Li₃He¹⁰⁺ as an irregular planar cluster: a lower bound from the local energy, built term by term

An electron moves around these fixed nuclei, with positions (x, y, z) in bohr:
  1: charge 2 at (−0.92, −0.04, 0)
  2: charge 3 at (−0.11, −0.51, 0)
  3: charge 3 at (0.49, −0.07, 0)
  4: charge 3 at (−0.1, 0.59, 0)
E is the ground-state energy. In atomic units, without the constant repulsion between the nuclei, H = −∇²/2 + V, where V is the sum over the nuclei of −(charge)/(distance from the nucleus). Write Δ for ∇².
A variational calculation with many Gaussians gives E ≈ −14.81 (computed). The task is to prove a lower bound without a basis set.

Terms that are alike share a coefficient, and are written as sums:
  Σ is over all the nuclei
  Σ_A is over nucleus 1
  Σ_B is over nucleus 2
  Σ_C is over nucleus 3
  Σ_D is over nucleus 4
  Σ_K is over the pair (2, 3), 0.74 apart
  Σ_M is over the pair (1, 2), 0.94 apart
  Σ_N is over the pair (1, 4), 1.0 apart
  Σ_O is over the pair (2, 4), 1.1 apart
  Σ_T is over the triple (2, 3, 4)
  Σ_U is over the triple (1, 2, 4)
Inside a sum, a, b and d are the electron's distances from the first, second and third nucleus. So |∇a| = 1 and Δa = 2/a, and c = ∇a·∇b is the cosine of the angle between the directions to the two nuclei. Also r² = x² + y² + z².

The local energy of φ = exp(−S) is
  W = Hφ/φ = V + ΔS/2 − |∇S|²/2.
For any state ψ, integration by parts gives ⟨ψ|H − W|ψ⟩ = ∫|∇ψ − ψ∇φ/φ|²/2 ≥ 0, so E ≥ inf W (Barta's inequality). Here S must be finite inside the region. It may have cusps, but no kink across a surface, which would add a delta function to W. W is concave in the coefficients of S, so optimizing them is a convex problem with one constraint for each configuration, and only a few constraints are active. Adding a multiple of f to S changes W at the rate Δf/2 − ∇S·∇f. It can raise the best bound by at most its coefficient times the sum of these rates, weighted by the active constraints' Lagrange multipliers. Limits are for ε → 0⁺. Where W diverges, the constraint is that its leading coefficient is not negative, and the rates are those of that coefficient. The rates use the printed coefficients. Multipliers and optimized values are only computed. The multipliers add up to 1, apart from those where W diverges, and negligible ones are left out. “Proved” means that W ≥ the bound was verified for all configurations by interval arithmetic on boxes, with 1/r as a coordinate far away, and with each pole bounded through its coefficient. Proved bounds are rounded down, and the gaps and their percentages come from the bounds and E as printed.

Start with S = α Σ_A(a) + β Σ_B(a) + γ Σ_C(a) + δ Σ_D(a), a product of orbitals on all the nuclei. W's poles at the nuclei must not be negative, so α ≥ 2, β ≥ 3, γ ≥ 3 and δ ≥ 3. But far away all the ∇a are parallel, so |∇S|² tends to at least 121, and the best bound is only −121/2. S needs each cusp only near its own nucleus.

Each new term comes from a scan of simple ones, with additive constants sized from the variational calculation. Every candidate in turn is added, with all the coefficients roughly optimized, and one is picked by how close its bound comes to the computed E, with a penalty for a long formula. The other candidates shown are sampled afterwards, favouring those that gain, but leaving out any that beat it or nearly tie. Pairs of the candidates shown are tried too, though some may be skipped. A pair is kept only if it looks clearly better than those tried that include the term picked and have no tiny coefficient. The search also tries dropping a term that it added earlier, or changing any additive constant in it. These tries are reported only when they are adopted.

Round 1. About 430 candidates are tried for a term ηf, including these:
  f = y²/(0.2 + r²), Δf = 2/(0.2 + r²) − 14y²/(0.2 + r²)² + 8r²y²/(0.2 + r²)³.
  f = (x³ − 3xy²)/(0.2 + r²)², Δf = −36x³/(0.2 + r²)³ + 108xy²/(0.2 + r²)³ + 24r²x³/(0.2 + r²)⁴ − 72r²xy²/(0.2 + r²)⁴.
  f = Σ_O(1/(a² + b²)), Δf = Σ_O(−12/(a² + b²)² + 8a²/(a² + b²)³ + 8b²/(a² + b²)³ + 16abc/(a² + b²)³).
  f = ln(Σ(exp(−3a))), for which, with m for the sum, ∇m = Σ((−3 exp(−3a))∇a), Δm = Σ((9 − 6/a) exp(−3a)) and Δf = Δm/m − |∇m|²/m².
  f = Σ_K((a − b)⁴), Δf = Σ_K(8(a − b)³/a − 8(a − b)³/b + 24(1 − c)(a − b)²).
  f = ln(0.7 Σ_A(exp(−6a)) + Σ_B(exp(−6a)) + Σ_C(exp(−6a)) + Σ_D(exp(−6a))).
  f = Σ_K(1/(a + b)), Δf = Σ_K(−2/(a(a + b)²) − 2/(b(a + b)²) + 4(1 + c)/(a + b)³).
With all the coefficients optimized again:
  f | best η | bound
  y²/(0.2 + r²) | no gain (meaning under about 1% of what is left to gain)
  (x³ − 3xy²)/(0.2 + r²)² | no gain
  Σ_O(1/(a² + b²)) | no gain
  ln(Σ(exp(−3a))) | −1.0 | −15.6
  Σ_K((a − b)⁴) | −1.0 | −37.6
  ln(0.7 Σ_A(exp(−6a)) + Σ_B(exp(−6a)) + Σ_C(exp(−6a)) + Σ_D(exp(−6a))) | −0.38 | −17.3
  Σ_K(1/(a + b)) | −0.43 | −47.6
Keep ln(Σ(exp(−3a))), so that S = α Σ_A(a) + β Σ_B(a) + γ Σ_C(a) + δ Σ_D(a) + η ln(Σ(exp(−3a))).
With η = −1.04, δ = 0.36, γ = 0.47, β = 0.55 and α = 0.1, E ≥ −15.61 is proved, which leaves a gap of 0.80 to the computed E.
At the optimum, the active constraints are:
  (1) (0.03, −0.05, 0.28), 0.54 from nucleus 3: multiplier 0.65
  (2) (−0.21, −0.67, 0), 0.19 from nucleus 2: multiplier 0.18
  (3) (0.63, −0.06, 0), 0.14 from nucleus 3: multiplier 0.13
  (4) (−0.14, 0.71, 0), 0.13 from nucleus 4: multiplier 0.04

Round 2. About 390 candidates are tried for a term ζf, including these:
  f = Σ_K(ab/(a + b)), Δf = Σ_K(2a/(b(a + b)) + 2b/(a(a + b)) + 2c/(a + b) − 2a(2 + c)/(a + b)² − 2b(2 + c)/(a + b)² + 4ab(1 + c)/(a + b)³).
  f = Σ_N(1/(a² + b²)), Δf = Σ_N(−12/(a² + b²)² + 8a²/(a² + b²)³ + 8b²/(a² + b²)³ + 16abc/(a² + b²)³).
  f = Σ_M((a − b)²), Δf = Σ_M(12 − 4a/b − 4b/a − 4c).
  f = Σ_M(1/(0.5 + ab)), Δf = Σ_M(−2a/(b(0.5 + ab)²) − 2b/(a(0.5 + ab)²) − 2c/(0.5 + ab)² + 2a²/(0.5 + ab)³ + 2b²/(0.5 + ab)³ + 4abc/(0.5 + ab)³).
  f = ln(2 Σ_A(exp(−4a)) + Σ_B(exp(−4a)) + Σ_C(exp(−4a)) + Σ_D(exp(−4a))).
The rates are left out, because not all their weighted sums are reliable.
With all the coefficients optimized again:
  f | best ζ | bound
  Σ_K(ab/(a + b)) | no gain
  Σ_N(1/(a² + b²)) | 0.046 | −15.56
  Σ_M((a − b)²) | 0.10 | −15.52
  Σ_M(1/(0.5 + ab)) | 0.072 | −15.54
  ln(2 Σ_A(exp(−4a)) + Σ_B(exp(−4a)) + Σ_C(exp(−4a)) + Σ_D(exp(−4a))) | 0.42 | −15.37
Keep ln(2 Σ_A(exp(−4a)) + Σ_B(exp(−4a)) + Σ_C(exp(−4a)) + Σ_D(exp(−4a))), so that S = α Σ_A(a) + β Σ_B(a) + γ Σ_C(a) + δ Σ_D(a) + η ln(Σ(exp(−3a))) + ζ ln(2 Σ_A(exp(−4a)) + Σ_B(exp(−4a)) + Σ_C(exp(−4a)) + Σ_D(exp(−4a))).
With ζ = 0.4, η = −1.66, δ = 0.24, γ = 0.4, β = 0.44 and α = 0.07, E ≥ −15.38 is proved, which leaves a gap of 0.57.
At the optimum, the active constraints are:
  (1) (0.3, 0.01, 0.27), 0.34 from nucleus 3: multiplier 0.694
  (2) (−0.22, −0.65, 0), 0.18 from nucleus 2: multiplier 0.22
  (3) (0.61, 0.05, 0), 0.17 from nucleus 3: multiplier 0.08
  (4) (−0.15, 0.71, 0), 0.13 from nucleus 4: multiplier 0.006

Round 3. About 390 candidates are tried for a term κf, including these:
  f = Σ_K(ab/(1 + a + b)), Δf = Σ_K(2a/(b(1 + a + b)) + 2b/(a(1 + a + b)) + 2c/(1 + a + b) − 2a(2 + c)/(1 + a + b)² − 2b(2 + c)/(1 + a + b)² + 4ab(1 + c)/(1 + a + b)³).
  f = ln(Σ(1/(1 + a))), for which, with m for the sum, ∇m = Σ((−1/(1 + a)²)∇a), Δm = Σ(2/(1 + a)³ − 2/(a(1 + a)²)) and Δf = Δm/m − |∇m|²/m².
  f = Σ_D(ln(0.5 + a)), Δf = Σ_D(2/(a(0.5 + a)) − 1/(0.5 + a)²).
  f = Σ_T(abd/(a + b + d)³).
  f = Σ_D(ln(1 + a)), Δf = Σ_D(2/(a(1 + a)) − 1/(1 + a)²).
  f = Σ_K(1/(a + b)).
With all the coefficients optimized again:
  f | rates at (1), (2), (3), (4) | weighted sum | best κ | bound
  Σ_K(ab/(1 + a + b)) | 0.050, 0.51, 0.69, −1.4 | 0.19 | 0.30 | −15.34
  ln(Σ(1/(1 + a))) | 0.030, 0.34, 0.23, −0.16 | 0.11 | 1.5 | −15.22
  Σ_D(ln(0.5 + a)) | 0.40, −1.8, −0.40, 4.1 | −0.13 | −0.090 | −15.36
  Σ_T(abd/(a + b + d)³) | −0.10, 0.015, 0.020, 0.15 | −0.064 | −1.3 | −15.31
  Σ_D(ln(1 + a)) | 0.35, −1.4, −0.25, 2.6 | −0.070 | −0.24 | −15.36
  Σ_K(1/(a + b)) | 1.4, 4.1, 4.0, 1.6 | 2.2 | 0.071 | −15.25
Keep ln(Σ(1/(1 + a))), so that S = α Σ_A(a) + β Σ_B(a) + γ Σ_C(a) + δ Σ_D(a) + η ln(Σ(exp(−3a))) + ζ ln(2 Σ_A(exp(−4a)) + Σ_B(exp(−4a)) + Σ_C(exp(−4a)) + Σ_D(exp(−4a))) + κ ln(Σ(1/(1 + a))).
With κ = 1.5, ζ = 0.5, η = −1.95, δ = 0.39, γ = 0.53, β = 0.54 and α = 0.2, E ≥ −15.24 is proved, which leaves a gap of 0.43.
At the optimum, the active constraints are:
  (1) (0.29, −0.03, 0.37), 0.42 from nucleus 3: multiplier 0.797
  (2) (−0.38, −0.02, 0), 0.54 from nucleus 1: multiplier 0.11
  (3) (−0.16, −0.61, 0), 0.11 from nucleus 2: multiplier 0.09
  (4) (1/ε, −0.1/ε, 0), far away: multiplier 0.003
  (5) (0.49 + ε, −0.07, 0), on nucleus 3: εW → γ − 2.52η − 3.68ζ − 0.397κ − 3 (to three digits), multiplier 0.43
  (6) (ε − 0.1, 0.59, 0), on nucleus 4: εW → δ − 2.6η − 3.73ζ − 0.4κ − 3 (to three digits), multiplier 0.2

Round 4. About 390 candidates are tried for a term νf, including these:
  f = Σ_O((a − b)²), Δf = Σ_O(12 − 4a/b − 4b/a − 4c).
  f = Σ_D(1/(0.5 + a²)), Δf = Σ_D(8a²/(0.5 + a²)³ − 6/(0.5 + a²)²).
  f = ln(Σ_A(exp(−6a)) + Σ_B(exp(−6a)) + Σ_C(exp(−6a)) + 5 Σ_D(exp(−6a))).
  f = Σ_N(ab/(0.1 + a + b)), Δf = Σ_N(2a/(b(0.1 + a + b)) + 2b/(a(0.1 + a + b)) + 2c/(0.1 + a + b) − 2a(2 + c)/(0.1 + a + b)² − 2b(2 + c)/(0.1 + a + b)² + 4ab(1 + c)/(0.1 + a + b)³).
  f = Σ_N(ab/(a + b)), Δf = Σ_N(2a/(b(a + b)) + 2b/(a(a + b)) + 2c/(a + b) − 2a(2 + c)/(a + b)² − 2b(2 + c)/(a + b)² + 4ab(1 + c)/(a + b)³).
  f = ln(Σ_A(exp(−4a)) + Σ_B(exp(−4a)) + Σ_C(exp(−4a)) + 2 Σ_D(exp(−4a))).
With all the coefficients optimized again:
  f | rates at (1), (2), (3), (4), (5), (6) | weighted sum | best ν | bound
  Σ_O((a − b)²) | 2.12, 3.32, −16.9, 0, 0, −2.20 | 0.094 | no gain
  Σ_D(1/(0.5 + a²)) | 1.0, −0.98, 2.5, 0, 0, 0 | 0.91 | 0.066 | −15.19
  ln(Σ_A(exp(−6a)) + Σ_B(exp(−6a)) + Σ_C(exp(−6a)) + 5 Σ_D(exp(−6a))) | 9.6, 6.7, −27, 33, −5.8, −6.0 | 2.4 | 0.032 | −15.17
  Σ_N(ab/(0.1 + a + b)) | −0.20, 0.68, −0.65, −2.8, 0, 0.91 | 0.031 | no gain
  Σ_N(ab/(a + b)) | −0.20, 0.65, −0.65, −2.8, 0, 1.0 | 0.045 | no gain
  ln(Σ_A(exp(−4a)) + Σ_B(exp(−4a)) + Σ_C(exp(−4a)) + 2 Σ_D(exp(−4a))) | 5.0, 1.6, −16, 22, −3.6, −3.9 | 0.46 | 0.19 | −15.16
Keep ln(Σ_A(exp(−4a)) + Σ_B(exp(−4a)) + Σ_C(exp(−4a)) + 2 Σ_D(exp(−4a))), so that S = α Σ_A(a) + β Σ_B(a) + γ Σ_C(a) + δ Σ_D(a) + η ln(Σ(exp(−3a))) + ζ ln(2 Σ_A(exp(−4a)) + Σ_B(exp(−4a)) + Σ_C(exp(−4a)) + Σ_D(exp(−4a))) + κ ln(Σ(1/(1 + a))) + ν ln(Σ_A(exp(−4a)) + Σ_B(exp(−4a)) + Σ_C(exp(−4a)) + 2 Σ_D(exp(−4a))).
With ν = 0.2, κ = 1.6, ζ = 0.56, η = −2.364, δ = 0.35, γ = 0.47, β = 0.5 and α = 0.136, E ≥ −15.17 is proved, which leaves a gap of 0.36.
At the optimum, the active constraints with the largest multipliers, apart from those where W diverges, are:
  (1) (0.34, −0.03, 0.31), 0.35 from nucleus 3: multiplier 0.711
  (2) (−0.22, −0.62, 0), 0.16 from nucleus 2: multiplier 0.15
  (3) (−0.09, 0.2, 0.25), 0.46 from nucleus 4: multiplier 0.11
  (4) (1/ε, −0.1/ε, 0), far away: multiplier 0.02

Round 5. About 370 candidates are tried for a term τf, including these:
  f = x²/(0.05 + r²)², Δf = 2/(0.05 + r²)² − 28x²/(0.05 + r²)³ + 24r²x²/(0.05 + r²)⁴.
  f = x²y²/(0.2 + r²)³, Δf = 2x²/(0.2 + r²)³ + 2y²/(0.2 + r²)³ − 66x²y²/(0.2 + r²)⁴ + 48r²x²y²/(0.2 + r²)⁵.
  f = Σ_K(1/(a + b)).
  f = Σ_U(1/(a + b + d)).
  f = Σ_K(1/(a² + b²)), Δf = Σ_K(−12/(a² + b²)² + 8a²/(a² + b²)³ + 8b²/(a² + b²)³ + 16abc/(a² + b²)³).
  f = Σ_C(a²/(1 + a)), Δf = Σ_C(6/(1 + a) − 6a/(1 + a)² + 2a²/(1 + a)³).
  f = Σ_K(a/(a + b)), Δf = Σ_K(2/(a(a + b)) − 2(2 + c)/(a + b)² − 2a/(b(a + b)²) + 4a(1 + c)/(a + b)³).
With all the coefficients optimized again:
  f | best τ | bound
  x²/(0.05 + r²)² | no gain
  x²y²/(0.2 + r²)³ | 0.053 | −15.12
  Σ_K(1/(a + b)) | 0.048 | −15.11
  Σ_U(1/(a + b + d)) | 0.091 | −15.15
  Σ_K(1/(a² + b²)) | 0.0083 | −15.10
  Σ_C(a²/(1 + a)) | no gain
  Σ_K(a/(a + b)) | −0.033 | −15.15
Keep Σ_K(1/(a² + b²)), so that S = α Σ_A(a) + β Σ_B(a) + γ Σ_C(a) + δ Σ_D(a) + η ln(Σ(exp(−3a))) + ζ ln(2 Σ_A(exp(−4a)) + Σ_B(exp(−4a)) + Σ_C(exp(−4a)) + Σ_D(exp(−4a))) + κ ln(Σ(1/(1 + a))) + ν ln(Σ_A(exp(−4a)) + Σ_B(exp(−4a)) + Σ_C(exp(−4a)) + 2 Σ_D(exp(−4a))) + τ Σ_K(1/(a² + b²)).
With τ = 0.008, ν = 0.2, κ = 1.5, ζ = 0.54, η = −2.32, δ = 0.36, γ = 0.466, β = 0.52 and α = 0.14, E ≥ −15.12 is proved, which leaves a gap of 0.31.

In all, S = 0.14 Σ_A(a) + 0.52 Σ_B(a) + 0.466 Σ_C(a) + 0.36 Σ_D(a) − 2.32 ln(Σ(exp(−3a))) + 0.54 ln(2 Σ_A(exp(−4a)) + Σ_B(exp(−4a)) + Σ_C(exp(−4a)) + Σ_D(exp(−4a))) + 1.5 ln(Σ(1/(1 + a))) + 0.2 ln(Σ_A(exp(−4a)) + Σ_B(exp(−4a)) + Σ_C(exp(−4a)) + 2 Σ_D(exp(−4a))) + 0.008 Σ_K(1/(a² + b²))
gives E ≥ −15.12. The gap is 2.1% of the binding energy, −E.